Stability against breakup of charges (+3, −3, −1, +1) of masses (∞, 5, 2, 1)

Four point charges move in continuous three-dimensional space, with H = Σ pᵢ²/2mᵢ + Σᵢ<ⱼ qᵢqⱼ/rᵢⱼ and ħ = 1. Particles 1 to 4 have charges +3, −3, −1, +1 and masses ∞, 5, 2, 1. E is the bottom of the spectrum. Labels such as 12 name groups of particles. Is there a bound state, and by how much?

All bounds are rounded outwards (lower ones down, upper ones up). Percentages come from the printed numbers and, except the first trial function's, are rounded down.

By the HVZ theorem the continuum starts at the lowest breakup into two fragments. A trial energy proves binding only against lower bounds on those. A fragment with no attraction counts as 0, and a pair with attraction −g/r and ν = 1/mᵢ + 1/mⱼ has −g²/(2ν). Triples are bounded below by a verified local energy (Barta) or by their pairs. Upper bounds come from Gaussians or from their own breakups. Rounded outwards:
12: g = 9, ν = 0.2, energy −202.5
13: g = 3, ν = 0.5, energy −9
24: g = 3, ν = 1.2, energy −3.75
34: g = 1, ν = 1.5, energy [−0.33334, −0.33333]
123: [−202.85696, −202.50000], not shown to be below its pair 12
124: [−202.82112, −202.50000], not shown to be below its pair 12
134: [−9.01120, −9.00000], not shown to be below its pair 13
234: [−3.75480, −3.75000], not shown to be below its pair 24

The breakups are:
fragments | their charges | energy
12 + 34 | 0, 0 | [−202.83334, −202.83333]
124 + 3 | +1, −1 | [−202.82112, −202.50000]
123 + 4 | −1, +1 | [−202.85696, −202.50000]
13 + 24 | +2, −2 | −12.75
134 + 2 | +3, −3 | [−9.01120, −9.00000]
234 + 1 | −3, +3 | [−3.75480, −3.75000]
14 + 23 | +4, −4 | 0
The threshold is in [−202.85696, −202.83333]. If the lowest breakup has oppositely charged fragments, their 1/r tail binds them. So it's enough to get below the breakups whose fragments aren't oppositely charged, which lie at or above −202.83334 (12 + 34).

A first trial function is exp(−Σ aᵢⱼrᵢⱼ²), with a₁₂ = 570, a₁₃ = 0.069, a₂₄ = 0.012, a₃₄ = 0.12 and the rest zero. Its kinetic energy is (3/2)Σaν ≈ (3/2)(570 × 0.2 + 0.069 × 0.5 + 0.012 × 1.2 + 0.12 × 1.5) ≈ 171.3. Each ⟨1/r⟩ is √(8/(πΩ)), where Ω is the pair's resistance in a network of conductances aᵢⱼ: Ω₁₂ = 0.001754, Ω₁₃ = 12.51, Ω₁₄ = 17.92, Ω₂₃ = 12.52, Ω₂₄ = 17.92, Ω₃₄ = 7.679. The potential energy is −9 × 38.10 − 3 × 0.4512 + 3 × 0.3770 + 3 × 0.4510 − 3 × 0.3770 − 0.5759 ≈ −343.5. The total, about −172.2, is 15% short of −202.85696.

Sums of such Gaussians, with every aᵢⱼ locally optimized as a random search adds terms, under a growing cap on their widths, give in ball arithmetic the upper bounds U. Margins are relative, and rounded down.
Gaussians | U | margin below −202.85696 | below −202.83333 (no proof) | seconds
1 | −172.169 | −15.2% | −15.2% | 0.1
3 | −201.559 | −0.640% | −0.629% | 0.3
8 | −202.778 | −0.0390% | −0.0273% | 0.7
20 | −202.82971 | −0.0135% | −0.00179% | 1.4
60 | −202.83316 | −0.0118% | −8.39×10⁻⁵% | 2.8
200 | −202.83319 | −0.0118% | −6.91×10⁻⁵% | 7.2
With one Gaussian, this search's gain over the function above is lost in the rounding.

The best U stays 1.4×10⁻⁴ above the fragments' upper bound, with ⟨r₂₄⟩ = 49 in the last trial state. So no binding is found, though these bounds don't exclude it. A separate splitting of H into triples gives E ≥ −203.23, so the binding energy is at most 0.397.